Proving the ground-state spin of a seven-site cluster with eight bonds as a hopping varies

The seven sites have one orbital each, and the eight bonds are 1–2–3–4–5–6, 1–6, 1–7 and 2–6. The Hamiltonian is H = −t Σ hᵢⱼ + U Σ nᵢ↑nᵢ↓, where hᵢⱼ = Σσ (c†ᵢσ cⱼσ + h.c.) hops along a bond. Here t = 1 and U = 8, so energies are in units of t.

Let H(λ) be this Hamiltonian with the hopping on 3–4 and 4–5 multiplied by λ. E(S) is the finite model's lowest energy with six electrons and total spin S. Which spin is lowest at each point of 0.4 ≤ λ ≤ 1.2?

Lower bounds are rounded down, intervals where the spin is proved are rounded inwards, and those that contain a crossing outwards. Percentages come from the printed intervals.

Values on a grid prove nothing in between, but each E is a minimum of functions linear in λ, and so is concave. It therefore lies above the chord through any two lower bounds, between their points, and below the straight line ⟨H(λ)⟩ of any one trial state, whose slope is that state's hopping energy on the scaled bonds per unit λ. The lower bounds below come from verified Cholesky factorizations (the numbers of multiplets are 490 for S = 0 and 588 for S = 1; 1.4 s in all), and the lines from the lowest state at each point, rounded upwards.

λ | E(0) ≥ | line above E(0) | E(1) ≥ | line above E(1) | other spins ≥
0.4 | −3.6878 | −3.4582 − 0.5736λ | −3.6501 | −3.412 − 0.5948λ | −3.5022
0.6 | −3.8310 | −3.3165 − 0.8573λ | −3.8073 | −3.2339 − 0.9554λ | −3.5102
0.71 | −3.9337 | −3.2173 − 1.0089λ | −3.9215 | −3.1273 − 1.1183λ | −3.5169
0.8 | −4.0299 | −3.1267 − 1.1288λ | −4.0277 | −3.0345 − 1.2413λ | −3.5242
0.85 | −4.0880 | −3.0734 − 1.1935λ | −4.0914 | −2.9812 − 1.306λ | −3.5292
1 | −4.2810 | −2.9035 − 1.3774λ | −4.3010 | −2.8163 − 1.4845λ | −3.5503
1.2 | −4.5788 | −2.6643 − 1.5953λ | −4.6189 | −2.5926 − 1.6885λ | −3.6096

The lines above E(1) from λ = 1 and 1.2 meet at λ ≈ 1.0966, at a height of −4.4442. The nearest rival chord, under E(0), is at −4.4248 there and clears both ends too, so S = 1 on that whole interval. Between λ = 0.8 and 0.85, the chord under E(1) minus the line −3.1267 − 1.1288λ above E(0) goes from 0.00204 to −0.00522, which gives S = 0 from 0.8 up to 0.814. Between λ = 0.85 and 0.8, the chord under E(0) minus the line −2.9812 − 1.306λ above E(1) goes from 0.0033 to −0.0039, which gives S = 1 from 0.85 down to 0.828. The points were chosen one at a time, each near the middle of a long stretch that was still open. Using every interval's chords and the lines from its two ends, they decide this much:

point added | proved | share of the range left open
0.4 and 1.2 | S = 0 on (0.4, 0.458); S = 1 on (1.131, 1.2) | 84%
0.8 | S = 0 on (0.4, 0.501) and (0.789, 0.805); S = 1 on (1.074, 1.2) | 70%
0.6 | S = 0 on (0.4, 0.696) and (0.724, 0.805); S = 1 on (1.074, 1.2) | 37%
1 | S = 0 on (0.4, 0.696) and (0.724, 0.808); S = 1 on (0.914, 1.2) | 17%
0.85 | S = 0 on (0.4, 0.696) and (0.724, 0.814); S = 1 on (0.828, 1.2) | 5.3%
0.71 | S = 0 on (0.4, 0.814); S = 1 on (0.828, 1.2) | 1.8%

The singlet and the triplet cross somewhere in 0.814 ≤ λ ≤ 0.828. At λ = 0.8 their lines' slopes are −1.1288 and −1.2413, so raising λ favours the triplet.